Two-dimensional LiBe⁶⁺ at a bond length of 2.5, odd in x: from a local energy fitted at a few configurations to a proof

An electron moves in the xz plane around two fixed nuclei on the z axis: A, of charge 4, at z = −1.25, and B, of charge 3, at z = 1.25. Its distances are a from A and b from B. E is the lowest level that is odd in x. In atomic units, without the constant Coulomb energy between A and B,
  H = −∇²/2 + V, with V = −4/a − 3/b.
A large variational calculation gives E ≈ −4.75615 (computed), and the continuum for this symmetry starts at 0. The task is to prove a lower bound without a basis set.

The configurations are |a − b| ≤ 2.5 ≤ a + b. Let c = (a² + b² − 6.25)/(2ab), the cosine of the angle between the directions to A and B. The lowest state is unique and has no nodes beyond those that its symmetry forces, so it is χ times a function of a and b, where χ = x. As ∇²χ = 0, ∇²(χf) = χΔf, where Δf = ∇²f + 2∇χ·∇f/χ. Then
  |∇a|² = 1, |∇b|² = 1, ∇a·∇b = c, Δa = 3/a, Δb = 3/b.

The local energy of φ = χ exp(−S) is
  W = Hφ/φ = V + ΔS/2 − |∇S|²/2.
For any state ψ of this form, integration by parts gives ⟨ψ|H − W|ψ⟩ = ∫|∇ψ − ψ∇φ/φ|²/2 ≥ 0, so E ≥ inf W (Barta's inequality). Here S must be finite inside the region. It may have cusps, but no kink across a line, which would add a delta function to W. It is easy to choose the coefficients that maximize the lowest W on a sample of configurations, but that proves nothing, since the optimum tends to push W down wherever it is not sampled. So minimize W numerically to find a counterexample, a simple configuration where W is lower, add it to the sample, and optimize again. The coefficients are rounded one at a time, optimizing the rest again. Rounding can lower W a little. The final bound is a round number just below inf W, and its gap to E comes from the printed numbers. Where W can diverge, the constraint is that its leading coefficient is not negative. Limits are for ε → 0⁺.

Take S = αa + βb + γ ln(4.5 − a + b) + δ(a − b)³ + η ln(1 + a + b), for which
  ∂S/∂a = α + 3δ(a − b)² + η/(1 + a + b) − γ/(4.5 − a + b),
  ∂S/∂b = β − 3δ(a − b)² + η/(1 + a + b) + γ/(4.5 − a + b),
  ΔS = 3α/a + 9δ(a − b)²/a + 3β/b − 9δ(a − b)²/b + 12δ(a − b) − 12δc(a − b) + 3η/(a(1 + a + b)) + 3η/(b(1 + a + b)) − 2η/(1 + a + b)² − 2ηc/(1 + a + b)² − 3γ/(a(4.5 − a + b)) + 3γ/(b(4.5 − a + b)) − 2γ/(4.5 − a + b)² + 2γc/(4.5 − a + b)².
The last three terms of S were picked by scanning about 30 simple ones, with constants sized from the variational wave function. That scan already optimized S over all configurations, and proved E ≥ −4.782 with
  S = 3.992a − 0.967b + 7.43 ln(4.5 − a + b) − 0.007(a − b)³ − 0.46 ln(1 + a + b).
Here the coefficients are found again from a sample, and the known optimum's gap to E sets how finely to round, and when to stop.

Begin with a sample of typical configurations, drawn at random from the variational wave function and moved to the nearest points of a coarse grid:
  a = 1.85, b = 0.85 (on the side of B): W ≈ −5.6916 + 0.81081α + 1.7647β + 0.13627γ + 7.1542δ + 0.67193η − (0.70711α − 0.47328β − 0.33725γ + 3.5412δ + 0.063197η)² − (0.52536β + 0.1501γ − 1.5761δ + 0.14199η)²
  a = 1.25, b = 3.25 (on the side of A): W ≈ −4.123 + 1.2α + 0.4615β − 0.1202γ + 5.538δ + 0.2451η − (0.7071α + 0.5113β − 0.03013γ + 2.35δ + 0.2215η)² − (0.4884β + 0.07515γ − 5.861δ + 0.08881η)²
  a = 0.35, b = 2.35 (on the side of A): W ≈ −12.705 + 4.2857α + 0.6383β − 0.59351γ + 27.356δ + 1.2846η − (0.70711α − 0.26006β − 0.14879γ + 11.606δ + 0.12082η)² − (0.65755β + 0.10116γ − 7.8906δ + 0.17772η)²
  a = 1.125, b = 3.375 (on the side of A): W ≈ −4.444 + 1.333α + 0.4444β − 0.1351γ + 11.39δ + 0.2623η − (0.7071α + 0.5965β − 0.01638γ + 1.679δ + 0.237η)² − (0.3797β + 0.05625γ − 5.766δ + 0.06903η)²
  a = 1.75, b = 3.75 (on the side of A): W ≈ −3.086 + 0.8571α + 0.4β − 0.07439γ + 3.429δ + 0.1501η − (0.7071α + 0.5859β − 0.01865γ + 1.455δ + 0.1989η)² − (0.3959β + 0.06091γ − 4.751δ + 0.06091η)²
  a = 0.5, b = 3 (on the axis, on the side of A): W ≈ −9 + 3α + 0.5β − 0.35714γ + 46.875δ + 0.67901η − (0.70711α + 0.70711β + 0.31427η)²

Round 1. The best coefficients for the sample are about η = 12, δ = −0.0074, γ = 13.1, β = −5.244 and α = 2.6285, and the lowest W in it is then −4.309. That is above the computed E, so W must be lower somewhere else.
A counterexample is a = 1, b = 2.2 (on the side of A), where
  W ≈ −5.364 + 1.5α + 0.6818β − 0.1772γ − 4.336δ + 0.4681η − (0.7071α − 0.06589β − 0.1356γ + 3.339δ + 0.1527η)² − (0.704β + 0.1235γ − 3.041δ + 0.1676η)².
With these coefficients that is −6.67. Add it to the sample.

Round 2. The best coefficients for the sample are about η = 1.1, δ = 0.0152, γ = 2.03, β = −0.197 and α = 2.559, and the lowest W in it is then −4.752. That is above the computed E, so W must be lower somewhere else.
A counterexample is a = 2.5 + ε, b = ε (at B), where
  εW → 3β/2 + 3γ/4 − 225δ/8 + 3η/7 − 3.
With these coefficients that is −1.7, so W → −∞. Add it to the sample.

Round 3. The best coefficients for the sample are about η = −0.17, δ = −0.0015, γ = 5.35, β = −0.6504 and α = 3.547, and the lowest W in it is then −4.760.
A counterexample is a = 2.48, b = 0.02 (between A and B, on the side of B), where
  W ≈ −151.613 + 0.604839α + 75β + 35.9876γ − 1321.11δ + 21.6014η − (0.707107α − 0.707107β − 0.693242γ + 25.6748δ)².
With these coefficients that is −8.01. Add it to the sample.

Round 4. The best coefficients for the sample are about η = −0.16, δ = −0.0016, γ = 5.49, β = −0.675 and α = 3.568, and the lowest W in it is then −4.761.
A counterexample is a = 2.4, b = 0.1 (between A and B, on the side of B), where
  W ≈ −31.67 + 0.625α + 15β + 6.121γ − 200.5δ + 4.464η − (0.7071α − 0.7071β − 0.6428γ + 22.44δ)².
With these coefficients that is −6.67. Add it to the sample.

Round 5. The best coefficients for the sample are about η = −0.086, δ = −0.0018, γ = 6.03, β = −0.774 and α = 3.637, and the lowest W in it is then −4.763.
A counterexample is a = 2.3, b = 0.2 (between A and B, on the side of B), where
  W ≈ −16.739 + 0.65217α + 7.5β + 2.506γ − 65.397δ + 2.3292η − (0.70711α − 0.70711β − 0.58926γ + 18.71δ)².
With these coefficients that is −5.362. Add it to the sample.

Round 6. The best coefficients for the sample are about η = 0.17, δ = −0.0001, γ = 6.4, β = −0.861 and α = 3.6175, and the lowest W in it is then −4.765.
A counterexample is a = 2.6, b = 0.5 (on the side of B), where
  W ≈ −7.538 + 0.5769α + 3β + 0.8868γ − 23.14δ + 0.7955η − (0.7071α + 0.2067β − 0.2085γ + 6.62δ + 0.2229η)² − (0.6762β + 0.2818γ − 8.946δ + 0.1649η)².
With these coefficients that is −4.957. Add it to the sample.

Round 7. The best coefficients for the sample are about η = −0.36, δ = −0.0059, γ = 7, β = −0.9164 and α = 3.8944, and the lowest W in it is then −4.767.
A counterexample is a = 2.2, b = 0.3 (between A and B, on the side of B), where
  W ≈ −11.818 + 0.68182α + 5β + 1.365γ − 23.966δ + 1.6234η − (0.70711α − 0.70711β − 0.54393γ + 15.316δ)².
With these coefficients that is −4.879. Add it to the sample.

Round 8. The best coefficients for the sample are about η = −0.2, δ = −0.0044, γ = 7, β = −0.93 and α = 3.842, and the lowest W in it is then −4.766.
A counterexample is a = 2.6, b = 0.6 (on the side of B), where
  W ≈ −6.5385 + 0.57692α + 2.5β + 0.65385γ − 14.423δ + 0.6601η − (0.70711α + 0.19717β − 0.20397γ + 6.1192δ + 0.2153η)² − (0.67906β + 0.27162γ − 8.1487δ + 0.16168η)².
With these coefficients that is −4.832. Add it to the sample.

Round 9. The best coefficients for the sample are about η = −0.38, δ = −0.0067, γ = 7.43, β = −0.987 and α = 3.975, and the lowest W in it is then −4.768.
A counterexample is a = 0.7, b = 2.4 (on the side of A), where
  W ≈ −6.964 + 2.143α + 0.625β − 0.2708γ + 2.96δ + 0.6156η − (0.7071α − 0.114γ + 6.131δ + 0.1725η)² − (0.7071β + 0.114γ − 6.131δ + 0.1725η)².
With these coefficients that is −4.792. Add it to the sample.

Round 10. The best coefficients for the sample are about η = −0.58, δ = −0.01, γ = 8.26, β = −1.114 and α = 4.1834, and the lowest W in it is then −4.773.
A counterexample is a = ε, b = 2.5 + ε (at A), where
  εW → 3α/2 − 3γ/14 + 225δ/8 + 3η/7 − 4.
With these coefficients that is −0.025, so W → −∞. Add it to the sample.

Round 11. The best coefficients for the sample are about η = −0.49, δ = −0.0078, γ = 7.6, β = −0.9982 and α = 4.0387, and the lowest W in it is then −4.780.
A counterexample is a = 0.4, b = 2.1 (between A and B, on the side of A), where
  W ≈ −11.4286 + 3.75α + 0.714286β − 0.54166γ + 5.91964δ + 1.27551η − (0.707107α − 0.707107β − 0.228099γ + 12.2612δ)².
With these coefficients that is −4.786. Add it to the sample.

Round 12. The best coefficients for the sample are about η = −0.47, δ = −0.0065, γ = 7.4, β = −0.9502 and α = 3.981, and the lowest W in it is then −4.781.
A counterexample is a = 1, b = 2.9 (on the side of A), where
  W ≈ −5.03448 + 1.5α + 0.517241β − 0.164669γ + 5.45431δ + 0.347341η − (0.707107α + 0.385251β − 0.0502899γ + 3.4857δ + 0.22293η)² − (0.592943β + 0.0926474γ − 6.42157δ + 0.121009η)².
With these coefficients that is −4.7831. Add it to the sample.

Round 13. The best coefficients for the sample are about η = −0.46, δ = −0.0068, γ = 7.4, β = −0.9585 and α = 3.9835, and the lowest W in it is then −4.780.
No configuration is much lower now. With S = 3.9835a − 0.9585b + 7.4 ln(4.5 − a + b) − 0.0068(a − b)³ − 0.46 ln(1 + a + b), the inequality W ≥ −4.782, with its denominators cleared, was verified rigorously for all configurations by Bernstein subdivision. That proves E ≥ −4.782, which leaves a gap of 0.026 to the computed E. This bound is the same as the one that the scan had already proved. Without rounding, the lowest W in the sample could reach −4.780 (computed). So no coefficients can give more than about that, and the rest of the gap needs more terms.